The best order of 9 unequal ions in a linear harmonic trap

9 classical particles move on the x axis: 4 of kind A (charge q = 2, trap energy 0.5x²), 2 of kind B (charge q = 3, trap energy x²) and 3 of kind C (charge q = 3, trap energy 1.5x²). A pair at distance r adds qq′/r. Find the order in the ground state, and enclose its energy E₀.

Bounds, including the cost of other orders, are rounded outwards (lower ones down, upper ones up), and the closest rival's energy down and its slack up. Percentages come from the printed bounds.

Clusters first. Write each trap energy as kx²/2. The k total 17, so Lagrange's identity bounds the trap energy below by Σ_pairs kk′r²/34, and each pair can be minimized alone.
pair | number | energy | best r | minimum
AA | 6 | (1/34)r² + 4/r | 4.082 | 1.4700
AB | 8 | (1/17)r² + 6/r | 3.708 | 2.4269
AC | 12 | (3/34)r² + 6/r | 3.24 | 2.7781
BB | 1 | (2/17)r² + 9/r | 3.369 | 4.0067
BC | 6 | (3/17)r² + 9/r | 2.943 | 4.5866
CC | 3 | (9/34)r² + 9/r | 2.571 | 5.2503
So E₀ ≥ 108.84. The sum of a triple's three such pair energies has the minimum (certified as below) AAA 4.920 (×4), ABA 6.777 (×12), ACA 7.301 (×18), ABB 9.656 (×4), ACB 10.302 (×24), ACC 11.544 (×12), BCB 14.118 (×3), BCC 15.751 (×6), CCC 17.574 (×1). Each pair lies in 7 triples, and dividing the total by 7 gives E₀ ≥ 115.89. The 126 clusters of 4, divided by 21, give 122.98. The 126 clusters of 5, divided by 35, give 128.90.

In a fixed order each pair energy is convex in x′ − x, so it lies above its tangent at trial positions, a constant force qq′/r². The particles then decouple. With G the net force on one from the others, minimizing kx²/2 − Gx gives E ≥ E_trial − Σ (kx − G)²/(2k) for that whole order. Take AABCCCBAA at −4.7, −3.5, −2.3, −1.1, 0, 1.1, 2.3, 3.5, 4.7. For each later particle, a row gives the distance, the pair energy and the force on that particle.
A₁ | 1.2, 3.333, 2.778 | 2.4, 2.5, 1.042 | 3.6, 1.667, 0.463 | 4.7, 1.277, 0.272 | 5.8, 1.034, 0.178 | 7, 0.857, 0.122 | 8.2, 0.488, 0.059 | 9.4, 0.426, 0.045
A₂ | 1.2, 5, 4.167 | 2.4, 2.5, 1.042 | 3.5, 1.714, 0.49 | 4.6, 1.304, 0.284 | 5.8, 1.034, 0.178 | 7, 0.571, 0.082 | 8.2, 0.488, 0.059
B₃ | 1.2, 7.5, 6.25 | 2.3, 3.913, 1.701 | 3.4, 2.647, 0.779 | 4.6, 1.957, 0.425 | 5.8, 1.034, 0.178 | 7, 0.857, 0.122
C₄ | 1.1, 8.182, 7.438 | 2.2, 4.091, 1.86 | 3.4, 2.647, 0.779 | 4.6, 1.304, 0.284 | 5.8, 1.034, 0.178
C₅ | 1.1, 8.182, 7.438 | 2.3, 3.913, 1.701 | 3.5, 1.714, 0.49 | 4.7, 1.277, 0.272
C₆ | 1.2, 7.5, 6.25 | 2.4, 2.5, 1.042 | 3.6, 1.667, 0.463
B₇ | 1.2, 5, 4.167 | 2.4, 2.5, 1.042
A₈ | 1.2, 3.333, 2.778
particle | G | kx | slack
A₁ | −4.959 | −4.7 | 0.034
A₂ | −3.524 | −3.5 | 0.00029
B₃ | −4.246 | −4.6 | 0.031
C₄ | −2.784 | −3.3 | 0.044
C₅ | 0 | 0 | 0
C₆ | 2.784 | 3.3 | 0.044
B₇ | 4.246 | 4.6 | 0.031
A₈ | 3.524 | 3.5 | 0.00029
A₉ | 4.959 | 4.7 | 0.034
The rows' pair energies sum to 11.582 + 12.611 + 17.908 + 17.258 + 15.086 + 11.667 + 7.5 + 3.333, and the trap adds 48.550. The minimum for AABCCCBAA is therefore in [145.27, 145.50].

trial for AABCCCBAA | lower | upper | gap/E₀
equal spacing 1.2 from −4.8, matched to the equilibrium | 143.5 | 145.9 | 1.6%
equilibrium rounded to 0.1 | 145.27 | 145.50 | 0.16%
equilibrium rounded to 0.01 | 145.4620 | 145.4676 | 0.0038%
equilibrium rounded to 0.001 | 145.466811 | 145.466853 | 2.9×10⁻⁵%
Measured from the final upper bound, the cluster bounds leave 25%, 20%, 15% and 11%.

The closest rival, AAACCCBBA, taken at −4.82, −3.61, −2.58, −1.46, −0.37, 0.7, 1.84, 3.09, 4.56, has the unbalanced forces −0.017, −0.016, 0.006, 0.062, 0.086, −0.136, −0.012, −0.018, 0.027, so it can't go below its energy less its slack, 146.738 − 0.006 = 146.732. Certifying all 636 orders (up to reflection) at their equilibria, in interval arithmetic, took 1.8 s. The table has the lowest 14 and the highest two.
rank | order | spacings | E, at least
1 | AABCCCBAA | 1.23, 1.22, 1.20, 1.08, 1.08, 1.20, 1.22, 1.23 | 145.466848
2 | AAACCCBBA | 1.21, 1.03, 1.12, 1.09, 1.06, 1.14, 1.25, 1.48 | 146.73
3 | AAABCCCBA | 1.19, 1.01, 1.08, 1.13, 1.06, 1.10, 1.30, 1.50 | 146.98
4 | AABCCCABA | 1.23, 1.22, 1.20, 1.07, 1.07, 1.05, 1.07, 1.46 | 146.99
5 | AABBCCCAA | 1.22, 1.20, 1.16, 1.09, 1.06, 1.13, 1.28, 1.26 | 147.05
6 | AABCCBCAA | 1.23, 1.22, 1.19, 1.07, 1.07, 1.10, 1.27, 1.25 | 147.32
7 | AABCBCCAA | 1.23, 1.22, 1.19, 1.06, 1.05, 1.12, 1.28, 1.26 | 147.79
8 | AABACCCBA | 1.21, 1.19, 1.00, 0.98, 1.05, 1.09, 1.30, 1.50 | 148.03
9 | AAACCBCBA | 1.21, 1.03, 1.12, 1.08, 1.06, 1.07, 1.29, 1.49 | 148.08
10 | AAACBCCBA | 1.20, 1.02, 1.11, 1.07, 1.05, 1.09, 1.30, 1.50 | 148.15
11 | ABACCCABA | 1.45, 1.07, 1.04, 1.07, 1.07, 1.04, 1.07, 1.45 | 148.52
12 | AACCCBABA | 1.26, 1.28, 1.12, 1.06, 1.08, 1.01, 1.05, 1.44 | 148.64
13 | AABCCACBA | 1.23, 1.22, 1.19, 1.06, 0.93, 0.92, 1.27, 1.48 | 148.84
14 | AACBCCABA | 1.25, 1.27, 1.09, 1.07, 1.06, 1.04, 1.07, 1.45 | 148.86
635 | CBAAAABCC | 1.10, 0.88, 0.75, 0.73, 0.73, 0.85, 1.00, 1.18 | 174.20
636 | CBBAAAACC | 1.12, 1.04, 0.86, 0.73, 0.73, 0.73, 0.85, 1.16 | 174.48
The first equilibrium's energy is at most 145.466849. So 145.466848 ≤ E₀ ≤ 145.466849, and the ground state is AABCCCBAA. Any inequivalent order costs at least 1.2 more, about 0.82% of E₀.